LiHe⁴⁺ at a bond length of 8, lowest π state: a lower bound from the local energy, built term by term

An electron moves around two fixed nuclei on the z axis: A, of charge 3, at z = −4, and B, of charge 2, at z = 4. Its distances are a from A and b from B. E is the lowest level with angular momentum 1 about the z axis. In atomic units, without the constant Coulomb energy between A and B,
  H = −∇²/2 + V, with V = −3/a − 2/b.
A large variational calculation gives E ≈ −1.37331 (computed), and the continuum for this symmetry starts at 0. The task is to prove a lower bound without a basis set.

The configurations are |a − b| ≤ 8 ≤ a + b. Let c = (a² + b² − 64)/(2ab), the cosine of the angle between the directions to A and B. The lowest state is unique and has no nodes beyond those that its symmetry forces, so it is χ times a function of a and b, where χ = x + iy. As ∇²χ = 0, ∇²(χf) = χΔf, where Δf = ∇²f + 2∇χ·∇f/χ. Then
  |∇a|² = 1, |∇b|² = 1, ∇a·∇b = c, Δa = 4/a, Δb = 4/b.

The local energy of φ = χ exp(−S) is
  W = Hφ/φ = V + ΔS/2 − |∇S|²/2.
For any state ψ of this form, integration by parts gives ⟨ψ|H − W|ψ⟩ = ∫|∇ψ − ψ∇φ/φ|²/2 ≥ 0, so E ≥ inf W (Barta's inequality). Here S must be finite inside the region. It may have cusps, but no kink across a surface, which would add a delta function to W. W is concave in the coefficients of S, so optimizing them is a convex problem with one constraint for each configuration, and only a few constraints are active. Adding a multiple of f to S changes W at the rate Δf/2 − ∇S·∇f. It can raise the best bound by at most its coefficient times the sum of these rates, weighted by the active constraints' Lagrange multipliers. Limits are for ε → 0⁺. Where W diverges, the constraint is that its leading coefficient is not negative, and the rates are those of that coefficient. The rates use the printed coefficients. Multipliers and optimized values are only computed. The multipliers add up to 1, apart from those where W diverges, and negligible ones are left out. “Proved” means that W ≥ the bound, with its denominators cleared, was verified rigorously for all configurations by Bernstein subdivision. Proved bounds are rounded down, and the gaps and their percentages come from the bounds and E as printed.

Start with S = αa + βb, for which
  W = (2α − 3)/a + 2(β − 1)/b − α²/2 − β²/2 − αβc.
With β = 1 and α = 1.5, E ≥ −3.13 is proved, which leaves a gap of 1.8 to the computed E.
At the optimum, the active constraints are:
  (1) a = 10, b = 2 (on the axis, on the side of B): W = −α²/2 − αβ − β²/2 + α/5 + β − 13/10, multiplier 1
  (2) a = ε, b = 8 + ε (at A): εW → 2α − 3, multiplier 1.2
  (3) a = 8 + ε, b = ε (at B): εW → 2β − 2, multiplier 0.75
Constraint (1) lies on a = 8 + b, where
  W = 2(β − 1)/b − (α + β)²/2 + (2α − 3)/(8 + b).

Each new term comes from a scan of simple ones, with constants sized from the variational wave function. Every candidate in turn is added, with all the coefficients roughly optimized, and one is picked by how much of the gap it closes, with a penalty for a long Δf. The other candidates shown are sampled afterwards, favouring those that gain, but leaving out any that beat it or nearly tie. Pairs of the candidates shown are tried too, though some may be skipped. A pair is kept only if it looks clearly better than those tried that include the term picked and have no tiny coefficient. The search also tries dropping a term that it added earlier, or changing any constant in it. These tries are reported only when they are adopted.

Round 1. About 30 candidates are tried for a term γf, including these:
  f = ln(2 + a), Δf = 4/(a(2 + a)) − 1/(2 + a)².
  f = b/(5 + a), Δf = 4/(b(5 + a)) − 4b/(a(5 + a)²) − 2c/(5 + a)² + 2b/(5 + a)³.
  f = ln(50 + (a − b)²), Δf = 8(a − b)/(a(50 + (a − b)²)) − 8(a − b)/(b(50 + (a − b)²)) + 4(1 − c)/(50 + (a − b)²) + 8(a − b)²(c − 1)/(50 + (a − b)²)².
  f = a²/(5 + a), Δf = 10/(5 + a) − 8a/(5 + a)² + 2a²/(5 + a)³.
One more from the sample is left out, because its weighted sum of rates is unreliable.
With all the coefficients optimized again:
  f | rates at (1), (2), (3) | weighted sum | best γ | bound
  ln(2 + a) | −0.20, 1, 0 | 1 | no gain (meaning under about 1% of what is left to gain)
  b/(5 + a) | −0.083, −0.64, 0.15 | −0.74 | −8.9 | −1.88
  ln(50 + (a − b)²) | −0.11, −0.28, −0.28 | −0.66 | −3.5 | −1.39
  a²/(5 + a) | −2.0, 0, 0 | −2 | no gain
Keep ln(50 + (a − b)²), so that S = αa + βb + γ ln(50 + (a − b)²).
With γ = −3.5, β = 0.53 and α = 1.017, E ≥ −1.395 is proved, which leaves a gap of 0.022.
At the optimum, the active constraints are:
  (1) a = 2.16, b = 7.24 (on the side of A): multiplier 0.707
  (2) a = 0.7, b = 8.7 (on the axis, on the side of A): multiplier 0.29
  (3) a = 8.7, b = 0.7 (on the axis, on the side of B): multiplier 0.003
Constraint (2) lies on a = b − 8, where
  W = 2(57β + 8γ − 57)/(57b) − (α + β)²/2 + (114α − 16γ − 171)/(57(b − 8)).

Round 2. About 25 candidates are tried for a term δf, including these:
  f = ln(20 + (a − b)²), Δf = 8(a − b)/(a(20 + (a − b)²)) − 8(a − b)/(b(20 + (a − b)²)) + 4(1 − c)/(20 + (a − b)²) + 8(a − b)²(c − 1)/(20 + (a − b)²)².
  f = b/(5 + a).
  f = (a − b)³, Δf = −12a²/b + 48a + 12b²/a − 48b − 12ac + 12bc.
  f = a²/(5 + a).
  f = ln(a + b), Δf = 4/(a(a + b)) + 4/(b(a + b)) − 2(1 + c)/(a + b)².
  f = b²/(20 + b), Δf = 10/(20 + b) − 8b/(20 + b)² + 2b²/(20 + b)³.
  f = ln(50 + ab), Δf = 4a/(b(50 + ab)) + 4b/(a(50 + ab)) + 2c/(50 + ab) − a²/(50 + ab)² − b²/(50 + ab)² − 2abc/(50 + ab)².
With all the coefficients optimized again:
  f | rates at (1), (2), (3) | weighted sum | best δ | bound
  ln(20 + (a − b)²) | 0.235, −0.500, −0.500 | 0.020 | 0.79 | −1.3882
  b/(5 + a) | 0.18, −0.57, 0.095 | −0.038 | −0.14 | −1.3915
  (a − b)³ | −120, 500, −500 | 59 | 0.00025 | −1.3850
  a²/(5 + a) | −0.21, 0.44, −1.1 | −0.024 | no gain
  ln(a + b) | −0.0091, −0.023, −0.023 | −0.013 | −0.31 | −1.3902
  b²/(20 + b) | 0.271, −0.661, 0.132 | 0.00030 | no gain
  ln(50 + ab) | −0.052, 0.19, 0.19 | 0.019 | 0.45 | −1.3888
Keep (a − b)³, so that S = αa + βb + γ ln(50 + (a − b)²) + δ(a − b)³.
With δ = 0.00026, γ = −3.5, β = 0.57 and α = 0.964, E ≥ −1.3853 is proved, which leaves a gap of 0.012.
At the optimum, the active constraints are:
  (1) a = 1.6, b = 7.8 (on the side of A): multiplier 0.837
  (2) a = 0.7, b = 8.7 (on the axis, on the side of A): multiplier 0.16
  (3) a = 8.7, b = 0.7 (on the axis, on the side of B): multiplier 0.003

Round 3. About 20 candidates are tried for a term ηf, including these:
  f = a²/(2 + a), Δf = 10/(2 + a) − 8a/(2 + a)² + 2a²/(2 + a)³.
  f = ln(a + b).
  f = ln(50 + ab).
  f = b²/(20 + b).
  f = a²/(5 + a).
  f = (a − b)²/(20 + (a − b)²), Δf = 40(1280 − 292a² + 584ab − 292b² − a⁴ + 4a³b − 6a²b² + 4ab³ − b⁴)/(ab(20 + a² − 2ab + b²)³).
One more from the sample is left out, because its weighted sum of rates is unreliable.
With all the coefficients optimized again:
  f | rates at (1), (2), (3) | weighted sum | best η | bound
  a²/(2 + a) | −0.076, 0.80, −1.3 | 0.060 | 0.010 | −1.3846
  ln(a + b) | −0.010, −0.021, −0.021 | −0.012 | −0.32 | −1.3810
  ln(50 + ab) | −0.031, 0.19, 0.19 | 0.0050 | 0.26 | −1.3844
  b²/(20 + b) | 0.136, −0.654, 0.133 | 0.0096 | 0.14 | −1.3843
  a²/(5 + a) | −0.013, 0.44, −1.1 | 0.056 | 0.017 | −1.3844
  (a − b)²/(20 + (a − b)²) | 0.015, −0.12, −0.12 | −0.0070 | −1.1 | −1.3793
Keep (a − b)²/(20 + (a − b)²), so that S = αa + βb + γ ln(50 + (a − b)²) + δ(a − b)³ + η(a − b)²/(20 + (a − b)²).
With η = −1.2, δ = 0.00062, γ = −3.2, β = 0.646 and α = 0.885, E ≥ −1.3795 is proved, which leaves a gap of 0.0062.
At the optimum, the active constraints are:
  (1) a = 1.1, b = 8.3 (on the side of A): multiplier 0.6493
  (2) a = 2.2, b = 7.2 (on the side of A): multiplier 0.35
  (3) a = 8.7, b = 0.7 (on the axis, on the side of B): multiplier 0.0007

Round 4. About 20 candidates are tried for a term ζf, including these:
  f = ln(10 + a + b), Δf = 4/(a(10 + a + b)) + 4/(b(10 + a + b)) − 2(1 + c)/(10 + a + b)².
  f = ln(3 + a + b), Δf = 4/(a(3 + a + b)) + 4/(b(3 + a + b)) − 2(1 + c)/(3 + a + b)².
  f = ln(a + b).
  f = ln(5 + a), Δf = 4/(a(5 + a)) − 1/(5 + a)².
The rates are left out, because not all their weighted sums are reliable.
With all the coefficients optimized again:
  f | best ζ | bound
  ln(10 + a + b) | −1.2 | −1.3756
  ln(3 + a + b) | −0.57 | −1.3751
  ln(a + b) | −0.32 | −1.3753
  ln(5 + a) | −0.24 | −1.3783
Keep ln(3 + a + b), so that S = αa + βb + γ ln(50 + (a − b)²) + δ(a − b)³ + η(a − b)²/(20 + (a − b)²) + ζ ln(3 + a + b).
With ζ = −0.57, η = −1.2, δ = 0.00062, γ = −3.11, β = 0.6816 and α = 0.9438, E ≥ −1.37516 is proved, which leaves a gap of 0.0019.
At the optimum, the active constraints are:
  (1) a = 1.4, b = 8.6 (on the side of A): multiplier 0.5
  (2) a = 2.5, b = 7.5 (on the side of A): multiplier 0.41
  (3) a = 0.4, b = 7.6 (between A and B, on the side of A): multiplier 0.09
  (4) a = 8 + ε, b = ε (at B): εW → 2β − 16γ/57 − 384δ + 2ζ/11 − 40η/441 − 2, multiplier 0.0009

Round 5. Try other constants in the term (a − b)²/(20 + (a − b)²), written as (a − b)²/((a − b)² + k):
  k = 3: −1.37932
  k = 10: −1.37411
Keep k = 10, so that S = αa + βb + γ ln(50 + (a − b)²) + δ(a − b)³ + η(a − b)²/(10 + (a − b)²) + ζ ln(3 + a + b).
With ζ = −0.575, η = −1.03, δ = 0.000478, γ = −3.3, β = 0.658 and α = 0.96753, E ≥ −1.37414 is proved, which leaves a gap of 0.00083.
The search went further, but those steps are left out, as each gained little or was not proved.

In all, S = 0.96753a + 0.658b − 3.3 ln(50 + (a − b)²) + 0.000478(a − b)³ − 1.03(a − b)²/(10 + (a − b)²) − 0.575 ln(3 + a + b)
gives E ≥ −1.37414. The gap is 0.047% of the first one, and 0.060% of the binding energy. Optimized, all the terms give −1.37411, and leaving out one that was added earlier would give:
  without ln(50 + (a − b)²): −2.50
  without (a − b)³: −1.3867
  without (a − b)²/(10 + (a − b)²): −1.3808